16 + 3 unequal charges on the sphere S⁵ with the logarithmic repulsion −ln r

19 classical particles lie on the unit sphere in ℝ⁶: 16 of kind A with charge q = 1 and 3 of kind B with charge q = 3. A pair at chord distance r has the energy qq′ times −ln r. Enclose the lowest total energy E₀.

Bounds are rounded outwards (lower ones down, upper ones up). Unless stated otherwise, gaps come from the printed bounds.

With t = x·y = 1 − r²/2, two unit charges have f(t) = −½ ln(2 − 2t). The zonal polynomials of S⁵ are P₁ = t, P₂ = (6t² − 1)/5, P₃ = (8t³ − 3t)/5, P₄ = (80t⁴ − 48t² + 3)/35, … By the addition theorem, Σ_ij z_i z_j P_k(t_ij) ≥ 0 for any weights z.

First take z = q. Then any h = Σ c_k P_k ≤ f with c₁, c₂, … ≥ 0 gives E₀ ≥ [625c₀ − 43h(1)]/2, as Σq = 25 and Σq² = 43. That is the Delsarte–Yudin problem for M = 625/43 ≈ 14.535 equal particles. If their low multipoles vanished, a particle's partners would have Σ t^j = M⟨t^j⟩ − 1, with the uniform average ⟨t^j⟩, that is −1, 1.4225, −1, −0.0916, … The best h of degree m touches f at the nodes t of their Gauss or Radau rule, with weights w, and proves 21.5 Σ w f. The table uses the unrounded t and w.
m | t (w) | f(t) | lower bound
1 | −0.074 (13.53) | −0.3822 | −111.23
2 | −1 (1.41), 0.034 (12.13) | −0.6931, −0.3294 | −106.89
3 | −0.739 (2.49), 0.076 (11.05) | −0.6233, −0.3071 | −106.28

A single h touches f at the same t for all pairs, whatever their charges. Instead give pairs of the kinds a and b their own h_ab = c_ab + Σ G_k[a, b] P_k ≤ f. If the matrices G_k are positive semidefinite, each multipole term T_k = ½ Σ_ij q_i q_j G_k[a_i, a_j] P_k(t_ij) is nonnegative, and E is a constant plus Σ_pairs qq′(f − h_ab) + Σ T_k. A certificate of degree 3, checked in interval arithmetic, is
h_AA = −0.30232 + 0.558 P₁ + 0.2321 P₂ + 0.0879 P₃
h_AB = −0.31325 + 0.5166 P₁ + 0.167 P₂ + 0.0303 P₃
h_BB = −0.32494 + 0.4783 P₁ + 0.1202 P₂ + 0.0105 P₃
The G_k pass an exact positivity test, with determinants 1.6×10⁻⁵, 9.4×10⁻⁶, 4.9×10⁻⁶. The constant is qq′c_ab for each pair, less ½q² Σ_k G_k[a, a] for each particle:
E₀ ≥ 120 × (−0.30232) + 144 × (−0.31325) + 27 × (−0.32494) − 8 × 0.878 − 13.5 × 0.609 = −105.40528.

Semidefinite programs give the best certificates. The middle columns are the dual optimum's nearest shell with at least 0.05 partners, as t (partners), and are uncertified.
degree | A around A | A around B | B around B | lower bound | seconds
1 | −0.01 (15) | −0.102 (16) | −0.203 (2) | −110.98 | 0.04
2 | 0.144 (12.97) | −0.024 (14.76) | −0.215 (2) | −106.49 | 0.07
3 | 0.279 (9.52) | −0.017 (14.6) | −0.204 (2) | −105.394 | 0.1
4 | 0.265 (9.35) | 0.001 (15.44) | −0.195 (1.47) | −105.357 | 0.1
7 | 0.265 (9.35) | 0.001 (15.44) | −0.195 (1.47) | −105.357 | 0.2
14 | 0.265 (9.35) | 0.001 (15.44) | −0.195 (1.47) | −105.357 | 0.4

The best of 800 numerical descents has its nearest pairs in these ranges (up to four in a row).
pairs | t (partners) | energy of all such pairs
A around A | 0.33 (4.5), 0.25 to 0.22 (3), 0.05 (1.13), −0.04 (1.13) | −40.3326
A around B | 0.15 (0.67), 0.04 to −0.01 (13), −0.22 (2), −1 (0.33) | −51.2230
B around B | −0.15 (1.33), −0.96 (0.67) | −13.6269
So −105.357 ≤ E₀ ≤ −105.182. Relative to the correlation energy (the 20.31 saved over random positions), the gap is 5.4% with a single h of degree 3, and with matrices 29% at degree 1, 6.4% at 2, 1.0% at 3, 0.86% at 4, 0.86% at 7 and 0.86% at 14.

From unrounded values, the last gap comes from f − h on AA pairs (28%), T₄ (27%), f − h on AB pairs (21%), T₂ (11%) and other terms, each no larger (13% in all). In the degree-14 certificate, the top eigenvectors of G₁, G₂, …, times the charges, weight a B 2.75, 2, 0.7, −1.07 times as much as an A, against the charge ratio 3.